Error bounds on the C–Cl midpoint density in dichlorocarbene

Dichlorocarbene, CCl₂, lies in the yz plane, with z pointing from C along the bisector of its two equal bonds. It has C–Cl = 1.74 Å and ∠ClCCl = 109°. Ĥ is the Coulomb Hamiltonian of 16 electrons (24 more are frozen) in 11 orbitals: 5b₂² 7a₁² 6b₂² 8a₁² 2b₁² 2a₂² 7b₂² 9a₁² of Hartree–Fock (RHF) in cc-pVDZ, and the 3 virtual combinations closest to the STO-3G space. Its rounded integrals define a finite-basis problem, not the continuum one. Energies are in mEh, with totals counted from E(RHF) = −956.763 Eh. The Fock levels are 5b₂ −1128 (90% on Cl), 7a₁ −809 (61% on Cl), 6b₂ −613 (73% on Cl), 8a₁ −580 (74% on Cl), 2b₁ −552 (85% on Cl), 2a₂ −485 (100% on Cl), 7b₂ −470 (100% on Cl), 9a₁ −406 (54% on C), 3b₁ 102 (85% on C), 10a₁ 284 (54% on C) and 8b₂ 343 (62% on C). Percentages are uncertified weights of orbitals on sets of like atoms and, below, of vectors in excitations i → a of the RHF determinant (only the largest are listed).

ψ is the lowest of 2351 ¹A₁ states (in C₂v), and A is the C–Cl midpoint density, the density of all electrons halfway between those nuclei, averaged over the 2 such bonds (in a₀⁻³). Operators are projected on these states. Enclose ⟨A⟩ in ψ from the means E, a and standard deviations σ, Δ of Ĥ, A in trial states φ: configuration interaction truncated by excitation rank. A sharp floor under the second level may be used. Bounds are rounded outwards. Widths are taken from the printed bounds; other table entries, intermediate steps and diagnostics use unrounded values.

As an exception, ratios quoted in the text come from the printed numbers. Bounds on sin θ are rounded up, and the worst-case cos θ down.

The one-electron matrix of A has the rounded eigenvalues 0 (×9), 0.0233, 0.0577, and the frozen electrons add 0.0568. Filling the unrounded ones from either end with 8 pairs gives A₋ = 0.056 ≤ A ≤ A₊ = 0.219. Shell by shell, RHF gives 0.05682 (frozen electrons) + 2×0.01920 (5b₂) + 2×0.01377 (7a₁) + 2×0.03434 (6b₂) + 2×0.00122 (8a₁) + 2×0.00413 (7b₂) + 2×0.00827 (9a₁) ≈ 0.2187. The determinant's Δ² = 2×0.000914² (6b₂ → 8b₂) + 2×0.000891² (7a₁ → 10a₁) + 2×0.000690² (9a₁ → 10a₁) + 2×0.000683² (5b₂ → 8b₂) + 2×0.000317² (7b₂ → 8b₂) + 2×0.000265² (8a₁ → 10a₁) ≈ 0.00234², and its σ² = 296² is 12% 6b₂ 2b₁ → 3b₁ 8b₂, 8.6% 6b₂² → 8b₂² and 8.3% 7a₁ 6b₂ → 10a₁ 8b₂. The second ¹A₁ level (53% 2b₁ → 3b₁), rounded down, is β = 236. A verified Cholesky factorization of Ĥ − β plus a rank-one term proves that only ψ lies below it (this step needs the whole matrix, and is not timed below).

Write ψ = φ cos θ + χ sin θ, with χ ⊥ φ. Any admixture of levels above β adds to the spread of φ's energy, so (Temple, Eckart) tan θ ≤ σ/(β − E), which for CISD is 105.6/(236 + 66.0): at worst, sin θ = 0.331 and cos θ = 0.9436. If B ⪰ 0 has mean b in φ, Cauchy–Schwarz gives ⟨B⟩ ≥ ⟨ψ|B|φ⟩²/b ≥ (b cos θ − Δ sin θ)²/b for a positive bracket (Weinhold). Here a = 0.2169 and Δ = 0.01150. For B = A − 0.056 the bracket is 0.1609×0.9436 − 0.01150×0.331 = 0.1480, so ⟨A⟩ ≥ 0.056 + 0.1480²/0.1609 ≈ 0.192. For B = 0.219 − A the bracket is 0.0021×0.9436 − 0.01150×0.331 = −0.0018, which adds nothing to A₊.

The same steps for each trial state, with the milliseconds taken to find it, give:
φ | dimension | ms | E | σ | a | Δ | sin θ ≤ | lower | upper
RHF | 1 | <0.1 | 0.0 | 296 | 0.2187 | 0.00234 | 0.783 | 0.116 | A₊
CISD | 94 | 1 | −66.0 | 106 | 0.2169 | 0.0115 | 0.331 | 0.192 | A₊
CISDT | 445 | 14 | −68.9 | 66.9 | 0.2167 | 0.0120 | 0.215 | 0.204 | A₊
CISDTQ | 1269 | 310 | −70.8 | 21.8 | 0.2166 | 0.0124 | 0.0708 | 0.2140 | 0.2181
CISDTQ5 | 2031 | 1700 | −70.9 | 4.76 | 0.21658 | 0.0125 | 0.0156 | 0.21615 | 0.21696

The RHF value, 0.218697, is first excluded by CISDTQ, and CISDTQ5 proves that correlation in this space lowers ⟨A⟩ by 0.00173 to 0.00255 a₀⁻³. The width at CISDTQ5 is 38% of 0.00212, the distance from RHF's 0.21870 to the uncertified true 0.21658.

Diagonalization (uncertified) gives E₀ = −70.89 and ⟨A⟩ = 0.216581, and locates the slack. For some of the trial states, the table compares the bound on sin θ that an exact E₀ would allow with the true value, and then shows what the error χ is made of and how much it changes ⟨A⟩:
φ | E − E₀ | Eckart's √((E − E₀)/(β − E₀)) | true sin θ | χ | unsigned cosine of χ and (A − a)φ | linear term, sin 2θ ⟨χ, Aφ⟩ | ⟨A⟩ − a
CISD | 4.9 | 0.13 | 0.056 | 53% triples | 0.14 | −0.00018 | −0.00034
CISDT | 1.9 | 0.080 | 0.032 | 84% quadruples | 0.11 | −8.7×10⁻⁵ | −0.00016
CISDTQ | 0.13 | 0.021 | 0.0066 | 87% 5-fold excitations | 0.080 | −1.3×10⁻⁵ | −1.8×10⁻⁵
CISDTQ5 | 0.0062 | 0.0045 | 0.0013 | 97% 6-fold excitations | 0.022 | −7.2×10⁻⁷ | −9.4×10⁻⁷

At CISDT, the bound on sin θ is 6.7 times the truth: it allows for an error only 307 above E₀, while the root-mean-square excitation is 2110. For CISDT, (A − a)φ is 90% doubles and χ mainly quadruples, and taking the two as parallel overstates the linear term 9.1-fold.

With CISDTQ5's sin θ ≤ 0.0156, other observables are bounded too:
observable | range | RHF | a | Δ | lower | upper
kinetic energy, ½Σp² over the 16 active electrons (in Eh) | [33.1, 45.4] | 36.44 | 36.54 | 1.66 | 36.48 | 36.60
electron repulsion, Σ1/r_ij over pairs of the 16 active electrons (in Eh) | [36.5, 46.9] | 37.579 | 37.545 | 0.556 | 37.527 | 37.565

Varying C–Cl, with new orbitals, CISDTQ5 gives:
C–Cl | β − E | σ | sin θ ≤ | range | a | Δ | lower | upper
1.50 Å | 347 | 2.87 | 0.00826 | [0.104, 0.336] | 0.33336 | 0.0131 | 0.33312 | 0.33357
1.74 Å | 307 | 4.76 | 0.0156 | [0.056, 0.219] | 0.21658 | 0.0125 | 0.21615 | 0.21696
2.00 Å | 202 | 8.56 | 0.0423 | [0.026, 0.134] | 0.1307 | 0.0113 | 0.1295 | 0.1316
2.30 Å | 120 | 14.2 | 0.118 | [0.0106, 0.0742] | 0.0709 | 0.00915 | 0.0679 | 0.0728
2.80 Å | 51 | 26.6 | 0.460 | [0.0023, 0.0301] | 0.0266 | 0.00591 | 0.0169 | A₊

So ⟨A⟩ falls at each step from 1.50 Å to 2.80 Å.